Is there a complete gap above band 1 of a square lattice with plane group p4mm?

An atom in the infinite continuum has H = −∇² + V with

V = −2.5 (cos 2x cos y + cos x cos 2y) − 1.5 cos 2x cos 2y.

Lengths are in units of a/2π and energies of (2πħ/a)²/2m, for a square of side a. Reciprocal vectors G = (h, j) have integer entries, and |G|² = h² + j². Bound Δ = min E₂(k) − max E₁(k), over the whole Brillouin zone of the primitive cell.

Bounds are rounded outwards (lower ones down, upper ones up), and squared distances are rounded up. Percentages and bounds on Δ come from the printed numbers, unless marked “before rounding” or “by slope”.

Term by term, V ≥ v = −(2.5×2 + 1.5×1) = −6.5. Treated as separate oscillators (uncertified), the wells give Δ ≈ 1.4.

well at (in units of π) | per primitive cell | V | curvatures κ | quanta √(2κ) | lowest level
(0, 0) | 1 | −6.50 | 18.5, 18.5 | 6.08, 6.08 | −0.42
(0.59, 0.59) | 4 | −2.25 | 3.86, 10.6 | 2.78, 4.60 | 1.44
(0.29, 1) | 4 | −1.78 | 2.44, 5.48 | 2.21, 3.31 | 0.98

Symmetry and time reversal leave 1/8 of the zone, a triangle with corners Γ = (0, 0), X = (1/2, 0) and M = (1/2, 1/2), where |k|² ≤ 1/2. Plane waves up to a cutoff give upper bounds. On the rest H(k) ≥ d(G) = (|G| − |k|max)² − 6.5. If every d exceeds 0.1, subtracting Σ V|G⟩⟨G|V/(d − 0.1) over them (Schur) gives a lower matrix, whose levels below 0.1 are lower bounds at every k. Where a coarse search puts the edges, the two matrices give:

G² up to | waves | least d | E₁ at M | E₂ at Γ
2 | 9 | (√4 − 0.707)² − 6.5 ≈ −4.8 | ≤ −0.01, no lower bound | ≤ 0.03, no lower bound
5 | 21 | (√8 − 0.707)² − 6.5 ≈ −2.0 | ≤ −0.71, no lower bound | ≤ −0.17, no lower bound
13 | 45 | (√16 − 0.707)² − 6.5 ≈ 4.3 | [−1.46, −1.21] | [−0.2746, −0.2675]
29 | 97 | (√32 − 0.707)² − 6.5 ≈ 18.0 | [−1.3028, −1.2991] | [−0.27013, −0.26978]
53 | 177 | (√58 − 0.707)² − 6.5 ≈ 41.2 | [−1.30161, −1.30158] | [−0.26999, −0.26998]

With 177 waves, the symmetry points and corners show that Δ ≤ −0.26 + 1.31 = 1.05:

k | levels for V = 0 | E₁ | E₂
Γ | 0, 1 (×4) | [−1.32, −1.31] | [−0.27, −0.26]
X | 1/4 (×2) | [−1.31, −1.30] | [−0.21, −0.20]
M | 1/2 (×4) | [−1.31, −1.30] | [−0.01, 0.00]

In between, use that H(k) − |k|² is affine in k. Cut the domain into six cells and freeze the lowest state of each centre. Its energy is at least E₁ and convex in k, so the corners prove E₁ ≤ −1.27:

corners | top Ritz value there
Γ, (1/4, 0), (1/4, 1/4) | −1.27, −1.29, −1.27
(1/4, 0), (3/8, 1/8), (1/4, 1/4) | −1.29, −1.29, −1.28
(1/4, 0), X, (3/8, 1/8) | −1.29, −1.28, −1.29
(1/4, 1/4), X, (1/2, 1/4) | −1.27, −1.27, −1.28
(1/4, 1/4), (1/2, 1/4), (3/8, 3/8) | −1.28, −1.28, −1.29
(3/8, 3/8), (1/2, 1/4), M | −1.29, −1.28, −1.28

For E₂, cut the domain afresh, and in each cell add to the lower matrix a large multiple of the projector on the centre's lowest state. That has rank one, so the least eigenvalue μ is still at most E₂. For any point c, μ − |k − c|² is concave in k, so its least value at the corners bounds the whole cell. With rounded entries this gives E₂ ≥ −0.28:

corners | μ there | c | squared distance to c | least difference
Γ, (1/8, 0), (1/16, 1/16) | −0.27, −0.27, −0.27 | (0.06, 0) | 0.01, 0.01, 0.01 | −0.28
(1/16, 1/16), (1/8, 0), (1/8, 1/8) | −0.27, −0.27, −0.26 | (0.09, 0.03) | 0.01, 0.01, 0.02 | −0.28
(1/8, 0), (1/4, 0), (1/8, 1/8) | −0.27, −0.25, −0.26 | (0.12, 0.02) | 0.01, 0.02, 0.02 | −0.28
(1/8, 1/8), (1/4, 0), (1/4, 1/4) | −0.26, −0.25, −0.22 | (0.17, 0.08) | 0.01, 0.02, 0.04 | −0.27
(1/4, 0), X, (1/4, 1/4) | −0.25, −0.22, −0.22 | (0.31, 0.06) | 0.01, 0.04, 0.04 | −0.26
(1/4, 1/4), X, M | −0.22, −0.22, −0.01 | (0.38, 0.13) | 0.04, 0.04, 0.16 | −0.26

Conversely, E₁ ≥ −1.30161 at M and E₂ ≤ −0.26998 at Γ, so Δ ≤ 1.03163. The slack is the distance to that, as a share of its size. Now bisect the worst cell repeatedly, each half keeping its parent's bound if that is better. Here the corner values and distances aren't rounded. For comparison, the last column uses only that √(E + 6.5) has slope at most 1 in k, with at least as many cells.

cells | max E₁ ≤ | min E₂ ≥ | Δ ≥ | slack | time | Δ ≥, by slope
1 + 1 | −1.16 | −0.32 | 0.84 | 19% | 23 ms | −2.48
6 + 6 | −1.270 | −0.272 | 0.998 | 3.3% | 0.2 s | −0.68
24 + 24 | −1.2970 | −0.2700 | 1.0270 | 0.45% | 0.6 s | 0.20
100 + 24 | −1.30146 | −0.26999 | 1.03147 | 0.016% | 1.0 s | 0.65

So 1.03147 ≤ Δ ≤ 1.03163, and the gap is complete. Before rounding, the cutoff's uncertainty in the two levels behind the upper bound makes up 10% of this interval. Discarding the cells whose bounds rule them out puts the minimum within 0.002 of Γ, up to symmetry. The oscillator estimate is about 1.4 times the gap.

The same proof at other depths gives:

V scaled by | max E₁ | min E₂ | Δ
0.25 | [0.39, 0.40] | [0.21, 0.22] | [−0.19, −0.17]
0.5 | [0.05, 0.06] | [0.11, 0.12] | [0.05, 0.07]
0.75 | [−0.54, −0.53] | [−0.03, −0.02] | [0.50, 0.52]
1 | [−1.30161, −1.30146] | [−0.26999, −0.26998] | [1.03147, 1.03163]

The gap opens between 0.25 and 0.5 times this depth.